A ring of 17 squares around 1/6 of a flux quantum

A B C D E ·
F ○ ○ ○ G H
I J ○ ○ K L
M N O P Q ·

A flux f = 1/6 threads the hole ○, and the lettered unit squares are field-free, with Neumann walls. Bound the lowest eigenvalue λ₁ of the continuum magnetic Laplacian.

Bounds, including those on the difference between two levels, are rounded outwards (lower ones down, upper ones up). Gaps and that difference come from the printed bounds.

For an upper bound, let ψ have constant modulus, and let its phase change only across the strips from the hole to the outside: B, C, D, F, O and P of length 1; GH, IJ, JN and KL of length 2. They cross at right angles in J, and add like resistors, to Σ1/length = 8, so λ₁ ≤ (π/3)²/(17×8) ≤ 0.00807.

From below, split ψ into its means on the squares and a remainder, which costs at least π². That gives 1/λ₁ ≤ 1/a + 1/π², where a is the lowest level of the squares' graph Laplacian, with the phase π/3 on NO. Less 0.00504, that matrix has these Gaussian pivots:

square | neighbours | diagonal | pivot
A | B F | 1.99496 | 1.995
B | A C | 1.99496 | 1.494
C | B D | 1.99496 | 1.325
D | C E | 1.99496 | 1.241
E | D G | 1.99496 | 1.189
F | A I | 1.99496 | 1.154
G | E H K | 2.99496 | 2.128
H | G L | 1.99496 | 1.525
I | F J M | 2.99496 | 2.115
J | I N | 1.99496 | 1.522
K | G L Q | 2.99496 | 2.375
L | H K | 1.99496 | 0.615
M | I N | 1.99496 | 1.368
N | J M O | 2.99496 | 1.074
O | N P | 1.99496 | 1.063
P | O Q | 1.99496 | 1.055
Q | K P | 1.99496 | 0.00013

All 17 are positive, so a > 0.00504 and λ₁ ≥ 0.00503. On Crouzeix–Raviart triangles of diameter h:

h | edges | Liu's bound | linear Ritz | gap/Ritz | time
1 | 117 | 0.00552 | 0.00664 | 17% | 20 ms
1/2 | 438 | 0.00579 | 0.00625 | 7.4% | 20 ms
1/4 | 1692 | 0.00591 | 0.00610 | 3.1% | 40 ms
1/8 | 6648 | 0.005968 | 0.006040 | 1.2% | 0.2 s

Given Liu's bound on a higher level, Lehmann–Goerisch with quartic elements encloses two.

f | graph bound | given | λ₁ | λ₂ | strips' bound
1/16 | 0.000710 | λ₃ ≥ 0.279 | 0.0008458 to 0.0008459 | 0.1627 to 0.1629 | π²/8704 ≤ 0.00114
1/8 | 0.00283 | λ₃ ≥ 0.295 | 0.003380 to 0.003381 | 0.1499 to 0.1500 | π²/2176 ≤ 0.00454
1/6 | 0.00503 | λ₃ ≥ 0.309 | 0.006002 to 0.006004 | 0.1392 to 0.1394 | π²/1224 ≤ 0.00807
1/4 | 0.0112 | λ₃ ≥ 0.341 | 0.01346 to 0.01347 | 0.1163 to 0.1164 | π²/544 ≤ 0.0182
3/8 | 0.0251 | λ₃ ≥ 0.387 | 0.02998 to 0.02999 | 0.08321 to 0.08322 | 9π²/2176 ≤ 0.0409
7/16 | 0.0337 | λ₃ ≥ 0.404 | 0.04027 to 0.04028 | 0.06858 to 0.06859 | 49π²/8704 ≤ 0.0556
1/2 | 0.0407 | λ₃ ≥ 0.41 | 0.04828 to 0.04829 | 0.05911 to 0.05912 | π²/136 ≤ 0.0726

At f = 1/2 they avoid crossing by 0.0108 to 0.0109, and the lower quartic state has these probabilities, in percent and uncertified:

 0.8  0.1  0.7  2.8  5.3    ·
 2.4    ○    ○    ○  7.6  8.7
 5.0  6.1    ○    ○  9.3  9.4
 6.3  7.2  8.6  9.7 10.0    ·